Anticommutation bounds for the XYZ model on a 10-site fragment of the face-centred cubic lattice

With Pauli matrices X, Y, Z on 10 sites, H is the sum of
XᵢXⱼ + 2YᵢYⱼ + 4ZᵢZⱼ on i–j = 1–2, 1–3, 1–4, 2–4, 2–7, 2–9, 3–4, 3–8, 3–10, 4–5, 4–6, 7–9, 8–10
Bound its lowest eigenvalue E₀.

Bounds, including those on the stars' eigenvalues, are rounded outwards (lower ones down, upper ones up). Percentages come from the printed bounds.

The 39 terms alone give E₀ ≥ −13×1 − 13×2 − 13×4 = −91. If strings P anticommute in pairs, (Σ cP)² = Σ c². Split H into such groups, and add up their minima:
  X₁X₂ + 4Z₁Z₃ + 2Y₁Y₄ ≥ −√21
  2Y₁Y₂ + X₁X₃ + 4Z₁Z₄ ≥ −√21
  4Z₁Z₂ + 2Y₁Y₃ + X₁X₄ ≥ −√21
  X₂X₄ + 4Z₃Z₄ + 2Y₄Y₅ ≥ −√21
  2Y₂Y₄ + X₃X₄ + 4Z₄Z₆ ≥ −√21
  4Z₂Z₄ + X₄X₅ + 2Y₄Y₆ ≥ −√21
  X₂X₇ + 4Z₂Z₉ + 2Y₇Y₉ ≥ −√21
  2Y₂Y₇ + X₂X₉ + 4Z₇Z₉ ≥ −√21
  4Z₂Z₇ + 2Y₂Y₉ + X₇X₉ ≥ −√21
  2Y₃Y₄ + 4Z₄Z₅ + X₄X₆ ≥ −√21
  X₃X₈ + 2Y₃Y₁₀ + 4Z₈Z₁₀ ≥ −√21
  2Y₃Y₈ + 4Z₃Z₁₀ + X₈X₁₀ ≥ −√21
  4Z₃Z₈ + X₃X₁₀ + 2Y₈Y₁₀ ≥ −√21
So E₀ ≥ −13×√21 ≥ −59.574.

Or split H into stars, each with half of each of one site's bonds. Their lowest eigenvalues are at least −6.859 for {1}, −8.723 for {2,3}, −10.694 for {4}, −3.5 for {5,6} and −4.925 for {7,8,9,10}, so E₀ ≥ −61.699.

From above, take a stabilizer state with Z₁Z₂ = Z₁Z₃ = Z₂Z₄ = Z₄Z₅ = Z₄Z₆ = X₇X₉ = Y₇Y₉ = X₈X₁₀ = Y₈Y₁₀ = −1. Then Z₃Z₄ = Z₁Z₂·Z₁Z₃·Z₂Z₄ = −1, Z₇Z₉ = −X₇X₉·Y₇Y₉ = −1, Z₈Z₁₀ = −X₈X₁₀·Y₈Y₁₀ = −1 and Z₁Z₄ = Z₁Z₂·Z₂Z₄ = +1 (frustrated). The other 26 terms average 0, as each anticommutes with one of these (X₁X₂ with Z₁Z₃, Y₁Y₂ with Z₁Z₃, X₁X₃ with Z₁Z₂, Y₁Y₃ with Z₁Z₂, X₁X₄ with Z₁Z₂, Y₁Y₄ with Z₁Z₂, X₂X₄ with Z₁Z₂, Y₂Y₄ with Z₁Z₂, …). So E₀ ≤ −8×4 − 2×2 − 2×1 + 4 = −34.

Diagonalization certifies −37.52906 ≤ E₀ ≤ −37.52905. Relative to that upper bound, the groups are 59% off, the stars 64% and the stabilizer state 9.4%. A moment bound minimizes ⟨H⟩ requiring only ⟨O†O⟩ ≥ 0, for O in the span of 1 and:
  the 30 single Paulis (45 moments after symmetry): E₀ ≥ −56.001, 49% off
  the 39 terms, knowing only which anticommute (Lovász): E₀ ≥ −59.574, 59% off
  the terms, with their true products (165 moments): E₀ ≥ −37.629, 0.27% off
  + all strings on a site or bond (294 moments, 0.2 s): E₀ ≥ −37.580, 0.14% off
  + products of touching terms (861 moments, 3 s): E₀ ≥ −37.5291, <0.001% off
  + products of any two terms (2766 moments, 150 s): E₀ ≥ −37.5291, <0.001% off

Uncertified means of each type of term:
term | Lovász | last relaxation | a ground state
XX | −0.218 | −0.298 | −0.298
YY | −0.436 | −0.327 | −0.327
ZZ | −0.873 | −0.484 | −0.484